Checking a proposed bound for the Ising model in a tilted field on a triangle with a tail

Each site has a spin ½ with Pauli matrices X, Y, Z, and a string is a product of these. A bound on the lowest eigenvalue E₀ is claimed by adding the numbered lines. Is the proof sound, and is the claim true?
  (a) H = Z₁Z₂ + Z₁Z₃ + Z₂Z₃ − 2Z₃Z₄ − X₁ − X₂ − 3X₃ − 3X₄ − 2Z₁ − 2Z₂ − Z₃ − Z₄
    (1) Z₁Z₂ + Z₁Z₃ + Z₂Z₃ ≥ −1, as the strings commute, and their product keeps the three terms from all being negative
    (2) −X₁ − 2Z₁ ≥ −√5, as these anticommute
    (3) −X₂ − 2Z₂ ≥ −√5, as these anticommute
    (4) −3X₃ − Z₃ ≥ −√10, as these anticommute
    (5) −3X₄ − 2Z₃Z₄ ≥ −√13, as these anticommute
    (6) −Z₄ ≥ −1
    Claim: E₀ ≥ −2 − 2√5 − √10 − √13
  (b) H = −Z₁Z₂ − Z₁Z₃ − Z₂Z₃ − Z₃Z₄ − X₁ − X₂ − X₃ − X₄ − Z₁ − Z₂ − Z₃ − Z₄
    (1) −X₁ − Z₁ ≥ −√2, as these anticommute
    (2) −X₂ − Z₂ ≥ −√2, as these anticommute
    (3) −X₃ − Z₃ ≥ −√2, as these anticommute
    (4) −Z₁Z₃ ≥ −1
    (5) −Z₂Z₃ ≥ −1
    (6) −X₄ − Z₄ ≥ −√2, as these anticommute
    (7) −Z₃Z₄ ≥ −1
    Claim: E₀ ≥ −3 − 4√2
  (c) H = −2Z₁Z₂ − 2Z₁Z₃ − 3Z₂Z₃ − Z₃Z₄ − 5X₁ − 5X₂ − 4X₃ − X₄ − Z₁ − Z₂ − Z₃ − Z₄
    (1) −5X₁ − 2Z₁Z₂ ≥ −√29, as these anticommute
    (2) −Z₁ ≥ −1
    (3) −5X₂ − 4X₃ − 3Z₂Z₃ ≥ −5√2, as these anticommute
    (4) −Z₂ ≥ −1
    (5) −2Z₁Z₃ ≥ −2
    (6) −Z₃ ≥ −1
    (7) −X₄ − Z₄ ≥ −√2, as these anticommute
    (8) −Z₃Z₄ ≥ −1
    Claim: E₀ ≥ −6 − 6√2 − √29

Proved bounds are rounded outwards (lower ones down, upper ones up). Percentages come from the rounded numbers as printed.

(a) Line by line:
(1) (Z₁Z₂)(Z₁Z₃) = Z₂Z₃, so when the first two terms are negative the third is positive. The cheapest term to give up leaves −1.
(2) (−X₁ − 2Z₁)² = 5, so the minimum is −√5.
(3) (−X₂ − 2Z₂)² = 5, so the minimum is −√5.
(4) (−3X₃ − Z₃)² = 10, so the minimum is −√10.
(5) (−3X₄ − 2Z₃Z₄)² = 13, so the minimum is −√13.
(6) (−Z₄)² = 1, so the minimum is −1.
The left sides add up to H. So the proof is sound, and E₀ ≥ −2 − 2√5 − √10 − √13 ≥ −13.2400.

For an upper bound, take these blocks side by side (unnormalized, with Z = 1 on ↑):
  4|↑↑↑⟩ + 2|↑↑↓⟩ + 3|↑↓↑⟩ + 3|↑↓↓⟩ + 2|↓↑↑⟩ + |↓↑↓⟩ + |↓↓↑⟩ + |↓↓↓⟩ on sites 1, 3 and 4, with ⟨X₁⟩ = 32/45, ⟨Z₁⟩ = 31/45, ⟨X₃⟩ = 14/15, ⟨Z₃⟩ = 1/9, ⟨X₄⟩ = 8/9, ⟨Z₄⟩ = ⟨Z₃Z₄⟩ = 1/3, ⟨Z₁Z₃⟩ = −1/45
  3|↑⟩ + |↓⟩ on site 2, with ⟨X₂⟩ = 3/5, ⟨Z₂⟩ = 4/5
A term's mean is the product of its parts' means in the blocks. This gives ⟨H⟩ = (31/45)·(4/5) − 1/45 + (4/5)·(1/9) − 2·(1/3) − 32/45 − 3/5 − 3·(14/15) − 3·(8/9) − 2·(31/45) − 2·(4/5) − 1/9 − 1/3 = −2306/225 ≤ −10.2488.

Hence −13.2400 ≤ E₀ ≤ −10.2488, a gap of 29% of the trial energy's depth below the spectrum's mean (at 0). Numerically (uncertified) E₀ ≈ −10.3318, so the lower bound has 97% of the slack.

(b) Line by line:
(1) (−X₁ − Z₁)² = 2, so the minimum is −√2.
(2) (−X₂ − Z₂)² = 2, so the minimum is −√2.
(3) (−X₃ − Z₃)² = 2, so the minimum is −√2.
(4) (−Z₁Z₃)² = 1, so the minimum is −1.
(5) (−Z₂Z₃)² = 1, so the minimum is −1.
(6) (−X₄ − Z₄)² = 2, so the minimum is −√2.
(7) (−Z₃Z₄)² = 1, so the minimum is −1.
The left sides add up to H − (−Z₁Z₂), not to H. With the missing term bounded by its size, the argument proves only E₀ ≥ −√2 − √2 − √2 − 1 − 1 − √2 − 1 − 1 = −4 − 4√2 ≥ −9.6569, against the claimed −3 − 4√2 ≈ −8.6569.

For an upper bound, take these blocks side by side:
  6|↑⟩ + |↓⟩ on site 1, with ⟨X₁⟩ = 12/37, ⟨Z₁⟩ = 35/37
  6|↑⟩ + |↓⟩ on site 2, with ⟨X₂⟩ = 12/37, ⟨Z₂⟩ = 35/37
  7|↑⟩ + |↓⟩ on site 3, with ⟨X₃⟩ = 7/25, ⟨Z₃⟩ = 24/25
  4|↑⟩ + |↓⟩ on site 4, with ⟨X₄⟩ = 8/17, ⟨Z₄⟩ = 15/17
This gives ⟨H⟩ = −(35/37)·(35/37) − (35/37)·(24/25) − (35/37)·(24/25) − (24/25)·(15/17) − 12/37 − 12/37 − 7/25 − 8/17 − 35/37 − 35/37 − 24/25 − 15/17 ≤ −8.6915. That is below the claimed bound, so the claim is false.

Hence −9.6569 ≤ E₀ ≤ −8.6915, a gap of 11% of the trial energy's depth below the spectrum's mean (at 0). Numerically E₀ ≈ −8.6977, so the lower bound has over 99% of the slack.

(c) Line by line:
(1) (−5X₁ − 2Z₁Z₂)² = 29, so the minimum is −√29.
(2) (−Z₁)² = 1, so the minimum is −1.
(3) X₂ and X₃ commute, and leave the cross term 2(−5X₂)(−4X₃) = 40X₂X₃. The square is 50 + 40X₂X₃, so the minimum is −3√10, not −5√2.
(4) (−Z₂)² = 1, so the minimum is −1.
(5) (−2Z₁Z₃)² = 4, so the minimum is −2.
(6) (−Z₃)² = 1, so the minimum is −1.
(7) (−X₄ − Z₄)² = 2, so the minimum is −√2.
(8) (−Z₃Z₄)² = 1, so the minimum is −1.
The left sides add up to H. With line (3) corrected, the argument proves only E₀ ≥ −√29 − 1 − 3√10 − 1 − 2 − 1 − √2 − 1 = −6 − √2 − 3√10 − √29 ≥ −22.2863, against the claimed −6 − 6√2 − √29 ≈ −19.8704.

For an upper bound, take these blocks side by side:
  7|↑↑↑⟩ + 2|↑↑↓⟩ + 3|↑↓↑⟩ + 2|↑↓↓⟩ + 3|↓↑↑⟩ + 2|↓↑↓⟩ + 2|↓↓↑⟩ + 2|↓↓↓⟩ on sites 1, 2 and 3, with ⟨X₁⟩ = ⟨X₂⟩ = 70/87, ⟨Z₁⟩ = ⟨Z₂⟩ = ⟨Z₁Z₃⟩ = ⟨Z₂Z₃⟩ = 15/29, ⟨X₃⟩ = 20/29, ⟨Z₃⟩ = 55/87, ⟨Z₁Z₂⟩ = 35/87
  3|↑⟩ + |↓⟩ on site 4, with ⟨X₄⟩ = 3/5, ⟨Z₄⟩ = 4/5
This gives ⟨H⟩ = −2·(35/87) − 2·(15/29) − 3·(15/29) − (55/87)·(4/5) − 5·(70/87) − 5·(70/87) − 4·(20/29) − 3/5 − 15/29 − 15/29 − 55/87 − 4/5 = −7729/435 ≤ −17.7678. That does not contradict the claim.

On any set of mutually anticommuting strings P, Σ⟨P⟩² ≤ 1, because the operator Σ⟨P⟩P has the mean Σ⟨P⟩² and squares to that same number. These inequalities can be added with weights. The weighted sets
  1 × {X₁, Z₁}
  1 × {X₂, Z₂}
  2 × {Z₁Z₂, X₁}
  1 × {X₃, Z₃}
  1 × {Z₁Z₃, X₁}
  1 × {Z₁Z₃, X₃}
  3 × {Z₂Z₃, X₂}
  1 × {X₄, Z₄}
  1 × {Z₃Z₄, X₃}
add up to 2⟨Z₁Z₂⟩² + 2⟨Z₁Z₃⟩² + 3⟨Z₂Z₃⟩² + ⟨Z₃Z₄⟩² + 4⟨X₁⟩² + 4⟨X₂⟩² + 3⟨X₃⟩² + ⟨X₄⟩² + ⟨Z₁⟩² + ⟨Z₂⟩² + ⟨Z₃⟩² + ⟨Z₄⟩² ≤ 12. By Cauchy–Schwarz, with each squared coupling divided by its coefficient in that sum,
  ⟨H⟩² ≤ 12·(4/2 + 4/2 + 9/3 + 1 + 25/4 + 25/4 + 16/3 + 1 + 1 + 1 + 1 + 1) = 370,
so E₀ ≥ −√370 ≥ −19.2354. The claim is true, though its proof was not sound.

Hence −19.2354 ≤ E₀ ≤ −17.7678, a gap of 8.3% of the trial energy's depth below the spectrum's mean (at 0). Numerically E₀ ≈ −17.9163, so the lower bound has 90% of the slack.